Necessary and sufficient conditions for the well (2 + r)/(1 + r)⁸ to bind

In the continuum in three dimensions, H = −∇² − g v(r) (ħ = 1, mass ½), with v(r) = (2 + r)/(1 + r)⁸. For angular momenta ℓ = 0, 1, 2, 3, 6, 7 and 8, bound the coupling at which the first bound state appears.

Bounds and their coefficients are rounded outwards (lower bounds down, sufficient couplings up). The table of lower bounds and the errors come from the printed numbers.

With t = ln r and λ = ℓ + ½, a sector binds exactly when some w(t), which stands for √r times the radial function, has ∫(w′² + λ²w²) dt < g∫q w² dt, where q = r²v. Hölder's inequality and the sharp Sobolev inequality on the line then require g^p I(p) ≥ C(2λ)^(2p−1), with I(p) = ∫q^p dt and C = p^p Γ(p)²/((p − 1)^(p−1) Γ(2p)) (Glaser–Martin–Grosse–Thirring). p = 1 is Bargmann's condition. Below, y = 1 + r.

I(1) = ∫₁^∞ [1/y⁶ − 1/y⁸] dy = 1/5 − 1/7 = 2/35 ≈ 0.0571429, so g ≥ 35λ
I(5/4) = ∫ r^(3/2) (2 + r)^(5/4)/(1 + r)¹⁰ dr ≈ 0.0203639, so g ≥ 58.113λ^(6/5)
I(3/2) = ∫ r²(2 + r)^(3/2)/(1 + r)¹² dr ≈ 0.00742918, so g ≥ 67.073λ^(4/3)
I(2) = ∫₁^∞ [1/y¹¹ − 1/y¹² − 2/y¹³ + 2/y¹⁴ + 1/y¹⁵ − 1/y¹⁶] dy = 1/10 − 1/11 − 1/6 + 2/13 + 1/14 − 1/15 = 31/30030 ≈ 0.00103230, so g ≥ 71.878λ^(3/2)
I(3) = ∫₁^∞ [1/y¹⁶ − 2/y¹⁷ − 2/y¹⁸ + 6/y¹⁹ − 6/y²¹ + 2/y²² + 2/y²³ − 1/y²⁴] dy = 1/15 − 1/8 − 2/17 + 1/3 − 3/10 + 2/21 + 1/11 − 1/23 = 79/3612840 ≈ 0.0000218665, so g ≥ 69.053λ^(5/3)
I(4) = ∫₁^∞ [1/y²¹ − 3/y²² − 1/y²³ + 11/y²⁴ − 6/y²⁵ − 14/y²⁶ + 14/y²⁷ + 6/y²⁸ − 11/y²⁹ + 1/y³⁰ + 3/y³¹ − 1/y³²] dy = 1/20 − 1/7 − 1/22 + 11/23 − 1/4 − 14/25 + 7/13 + 2/9 − 11/28 + 1/29 + 1/10 − 1/31 = 9187/18627909300 ≈ 4.93185×10⁻⁷, so g ≥ 64.749λ^(7/4)
I(6) ≈ 2.74191×10⁻¹⁰, so g ≥ 58.536λ^(11/6)
p → ∞ is Hardy's bound. q peaks at r ≈ 0.369, where dq/dr = −r(−4 + 9r + 5r²)/(1 + r)⁹ vanishes, and q ≤ 0.026146 gives g ≥ 38.246λ².

The resulting lower bounds on g are:
ℓ | p = 1 | 5/4 | 3/2 | 2 | 3 | 4 | 6 | ∞
0 | 17.5 | 25.2 | 26.617 | 25.4 | 21.7 | 19.2 | 16.4 | 9.56
1 | 52.5 | 94.5 | 115 | 132.0 | 135.72 | 131.6 | 123 | 86.0
2 | 87.5 | 174 | 227 | 284 | 317.9 | 321.83 | 314.0 | 239
3 | 122 | 261 | 356 | 470 | 557 | 579.8 | 581.9 | 468
6 | 227 | 549 | 813 | 1191 | 1563 | 1713 | 1810 | 1615
7 | 262 | 652 | 984 | 1476 | 1984 | 2200 | 2353 | 2151
8 | 297 | 757 | 1163 | 1781 | 2444 | 2739 | 2960 | 2763

As v never rises, the s wave also needs √g ∫√v dr ≥ π/2 (Calogero–Cohn), and ∫√v dr ≈ 0.522651 gives g ≥ 9.0. Martin's s-wave condition is g² ∫v dr ∫r²v dr ≥ 1. Here ∫v dr = 1/6 + 1/7 = 13/42 ≈ 0.309524 and ∫r²v dr = 1/4 − 1/5 − 1/6 + 1/7 = 11/420 ≈ 0.0261905, so g ≥ 11.1.

Any trial w gives a sufficient coupling, the left side's integral over the right's. Calogero's has a kink at r = R, and the Sobolev optimizers are smooth.
ℓ = 0: √min(r/R, R/r) with R = 0.35 gives 1/0.031691, or 31.6. √sech(ln(r/0.34)) gives (3π/8)/0.0441307, or 26.696.
ℓ = 1: min(r/R, R/r)^(3/2) with R = 0.36 gives 3/0.015464, or 194. sech²(3 ln(r/0.35)/4) gives (24/5)/0.0350934, or 136.78.
ℓ = 2: min(r/R, R/r)^(5/2) with R = 0.36 gives 5/0.0099405, or 503. sech³(5 ln(r/0.35)/6) gives (64/7)/0.0283697, or 322.28.
ℓ = 3: min(r/R, R/r)^(7/2) with R = 0.36 gives 7/0.0072667, or 964. sech⁵(7 ln(r/0.36)/10) gives (512/33)/0.0264592, or 586.4.
ℓ = 6: min(r/R, R/r)^(13/2) with R = 0.36 gives 13/0.0039875, or 3261. sech⁸(13 ln(r/0.36)/16) gives (32768/935)/0.01915293, or 1829.80.
ℓ = 7: min(r/R, R/r)^(15/2) with R = 0.36 gives 15/0.0034629, or 4332. sech⁸(15 ln(r/0.36)/16) gives (98304/2431)/0.01686162, or 2398.21.
ℓ = 8: min(r/R, R/r)^(17/2) with R = 0.36 gives 17/0.0030596, or 5557. sech⁸(17 ln(r/0.36)/16) gives (32768/715)/0.0150395, or 3047.3.

A validated node count gives the true thresholds, and relative errors are measured from the middle of its interval. The table has them for the better upper bound and for the best finite p above. Its last columns share out the latter's loss, unless that is negligible, between the two inequalities, in the true state (uncertified).
ℓ | between | upper bound's error | p | its error | Hölder's share | Sobolev's
0 | 26.6761 and 26.6762 | 0.074% | 3/2 | 0.22% | 77% | 23%
1 | 136.353 and 136.354 | 0.31% | 3 | 0.46% | 63% | 37%
2 | 322.106 and 322.107 | 0.054% | 4 | 0.086% | 68% | 32%
3 | 584.22 and 584.23 | 0.37% | 6 | 0.40% | 55% | 45%
6 | 1829.320 and 1829.321 | 0.026% | 6 | 1.1% | 53% | 47%
7 | 2397.314 and 2397.315 | 0.037% | 6 | 1.8% | 53% | 47%
8 | 3041.79 and 3041.80 | 0.18% | 6 | 2.7% | 52% | 48%